A sum of squares for an Anderson impurity model on an open chain of six sites

The operator cᵢσ removes an electron of spin σ, with nᵢσ = c†ᵢσcᵢσ and nᵢ = nᵢ↑ + nᵢ↓. Summing over both spins, over all sites and over the bonds 1–2, 2–3, 3–4, 4–5, 5–6, H = −Σ t(c†ᵢσcⱼσ + h.c.) + Σ U nᵢ↑nᵢ↓ + Σ ε nᵢ. There are N particles. Enclose the lowest eigenvalue E₀ for
  t = 2 on 1–2, 5–6 and 1 elsewhere; U = 8 on site 2 and 0 elsewhere; ε = −3 on site 2 and 0 elsewhere; N = 7

Bounds are rounded outwards (lower ones down, upper ones up). Percentages come from the rounded numbers as printed.

The aim is to write the energy as a constant plus squares A†A, whose means cannot be negative. H is unchanged by complex conjugation and ↑ ↔ ↓. Average the ground state over the group that these generate, and write ≃ between operators that then have equal means. Then H ≃ −6n₂↑ − 8c†₁↑c₂↑ − 4c†₂↑c₃↑ − 4c†₃↑c₄↑ − 4c†₄↑c₅↑ − 8c†₅↑c₆↑ + 8n₂↑n₂↓. Take
  A₁ = 2c₃↑ − 5c₄↑ + 9c₅↑ − 8c₆↑
    A₁†A₁ = 4n₃↑ + 25n₄↑ + 81n₅↑ + 64n₆↑ − (10c†₃↑c₄↑ − 18c†₃↑c₅↑ + 16c†₃↑c₆↑ + 45c†₄↑c₅↑ − 40c†₄↑c₆↑ + 72c†₅↑c₆↑ + h.c.) ≃ 4n₃↑ + 25n₄↑ + 81n₅↑ + 64n₆↑ − 20c†₃↑c₄↑ + 36c†₃↑c₅↑ − 32c†₃↑c₆↑ − 90c†₄↑c₅↑ + 80c†₄↑c₆↑ − 144c†₅↑c₆↑
  A₂ = 4c₁↑ − 3c₂↑ + 2c₃↑ − 4n₂↓c₂↑
    A₂†A₂ = 16n₁↑ + 9n₂↑ + 4n₃↑ + 40n₂↑n₂↓ − (12c†₁↑c₂↑ − 8c†₁↑c₃↑ + 6c†₂↑c₃↑ + 16n₂↓c†₁↑c₂↑ + 8n₂↓c†₂↑c₃↑ + h.c.) ≃ 16n₁↑ + 9n₂↑ + 4n₃↑ − 24c†₁↑c₂↑ + 16c†₁↑c₃↑ − 12c†₂↑c₃↑ + 40n₂↑n₂↓ − 32n₂↑c†₁↓c₂↓ − 16n₂↑c†₂↓c₃↓
  A₃ = 6c†₃↑ + 6c†₄↑ + c†₅↑ − c†₆↑
    A₃†A₃ = 74 − 36n₃↑ − 36n₄↑ − n₅↑ − n₆↑ − (36c†₃↑c₄↑ + 6c†₃↑c₅↑ − 6c†₃↑c₆↑ + 6c†₄↑c₅↑ − 6c†₄↑c₆↑ − c†₅↑c₆↑ + h.c.) ≃ 74 − 36n₃↑ − 36n₄↑ − n₅↑ − n₆↑ − 72c†₃↑c₄↑ − 12c†₃↑c₅↑ + 12c†₃↑c₆↑ − 12c†₄↑c₅↑ + 12c†₄↑c₆↑ + 2c†₅↑c₆↑
  A₄ = 4c†₁↑ + 7c†₂↑ + 2c†₃↑ − 4n₂↓c†₂↑
    A₄†A₄ = 69 − 16n₁↑ − 49n₂↑ − 40n₂↓ − 4n₃↑ + 40n₂↑n₂↓ − (28c†₁↑c₂↑ + 8c†₁↑c₃↑ + 14c†₂↑c₃↑ − 16n₂↓c†₁↑c₂↑ − 8n₂↓c†₂↑c₃↑ + h.c.) ≃ 69 − 16n₁↑ − 89n₂↑ − 4n₃↑ − 56c†₁↑c₂↑ − 16c†₁↑c₃↑ − 28c†₂↑c₃↑ + 40n₂↑n₂↓ + 32n₂↑c†₁↓c₂↓ + 16n₂↑c†₂↓c₃↓
  A₅ = c†₄↑ + 3c†₅↑ + 3c†₆↑
    A₅†A₅ = 19 − n₄↑ − 9n₅↑ − 9n₆↑ − (3c†₄↑c₅↑ + 3c†₄↑c₆↑ + 9c†₅↑c₆↑ + h.c.) ≃ 19 − n₄↑ − 9n₅↑ − 9n₆↑ − 6c†₄↑c₅↑ − 6c†₄↑c₆↑ − 18c†₅↑c₆↑
  (Σn − 7) ≃ −7 + 2n₁↑ + 2n₂↑ + 2n₃↑ + 2n₄↑ + 2n₅↑ + 2n₆↑, whose mean is 0
Let W = A₁†A₁ + 6A₂†A₂ + 3A₃†A₃ + 6A₄†A₄ + 19A₅†A₅ + 52(Σn − 7), and compare it with the energy term by term:
operator | coefficient in W | in 60H
c†₁↑c₂↑ | 6·(−24) + 6·(−56) = −480 | −480
c†₂↑c₃↑ | 6·(−12) + 6·(−28) = −240 | −240
c†₃↑c₄↑ | −20 + 3·(−72) = −236 | −240
c†₄↑c₅↑ | −90 + 3·(−12) + 19·(−6) = −240 | −240
c†₅↑c₆↑ | −144 + 3·2 + 19·(−18) = −480 | −480
n₂↑n₂↓ | 6·40 + 6·40 = 480 | 480
n₂↑ | 6·9 + 6·(−89) + 52·2 = −376 | −360
n₃↑ | 4 + 6·4 + 3·(−36) + 6·(−4) + 52·2 = 0 | 0
c†₃↑c₅↑ | 36 + 3·(−12) = 0 | 0
c†₃↑c₆↑ | −32 + 3·12 = 4 | 0
n₄↑ | 25 + 3·(−36) + 19·(−1) + 52·2 = 2 | 0
c†₄↑c₆↑ | 80 + 3·12 + 19·(−6) = 2 | 0
n₅↑ | 81 + 3·(−1) + 19·(−9) + 52·2 = 11 | 0
n₆↑ | 64 + 3·(−1) + 19·(−9) + 52·2 = −6 | 0
n₁↑ | 6·16 + 6·(−16) + 52·2 = 104 | 0
c†₁↑c₃↑ | 6·16 + 6·(−16) = 0 | 0
n₂↑c†₁↓c₂↓ | 6·(−32) + 6·32 = 0 | 0
n₂↑c†₂↓c₃↓ | 6·(−16) + 6·16 = 0 | 0
1 | 3·74 + 6·69 + 19·19 + 52·(−7) = 633 | 0
So 60H ≃ W − 633 − 104n₁↑ + 16n₂↑ − 2n₄↑ − 11n₅↑ + 6n₆↑ − 4c†₃↑c₄↑ − 4c†₃↑c₆↑ − 2c†₄↑c₆↑. As ⟨W⟩ ≥ 0 and products of n's have means in [0, 1] and the other terms in [−½, ½], E₀ ≥ (−633 − 104 − 2 − 11 − 2 − 2 − 1)/60 = −151/12 ≥ −12.5834.

For an upper bound, take the product (unnormalized; a ket lists its sites' occupations 0, ↑, ↓ or 2, and its own creation operators stand in the order of those sites, ↑ before ↓):
  3|20⟩ + 4|↑↓⟩ − 4|↓↑⟩ + 2|02⟩ on sites 1 and 2, with ⟨c†₁↑c₂↑⟩ = ⟨c†₁↓c₂↓⟩ = ⟨n₂↑⟩ = ⟨n₂↓⟩ = 4/9, ⟨n₂↑n₂↓⟩ = 4/45
  2|2↑20⟩ + 2|2↑↑↓⟩ − 2|2↑↓↑⟩ + 2|2↑02⟩ − |202↑⟩ + |20↑2⟩ − 2|↑220⟩ − 2|↑2↑↓⟩ + 2|↑2↓↑⟩ − 2|↑202⟩ − |↑↓2↑⟩ + |↑↓↑2⟩ on sites 3, 4, 5 and 6, with ⟨c†₃↑c₄↑⟩ = ⟨c†₄↓c₅↓⟩ = 0, ⟨c†₃↓c₄↓⟩ = ⟨c†₅↓c₆↓⟩ = 1/2, ⟨c†₄↑c₅↑⟩ = 2/9, ⟨c†₅↑c₆↑⟩ = 4/9
The blocks are created one after another. Between two of them, hopping has mean 0, and densities are independent. This gives −12·(4/9) − 6·(1/2) − 2·(2/9) = −79/9 from the hopping, 8·(4/45) = 32/45 from the interaction and −6·(4/9) = −8/3 from the site terms. So ⟨H⟩ = −161/15 ≤ −10.7333.

Hence −12.5834 ≤ E₀ ≤ −10.7333, a gap of 21% of the energy that the trial state gains by hopping (8.778). Numerically (uncertified) E₀ ≈ −11.3573, so the lower bound has 66% of the slack.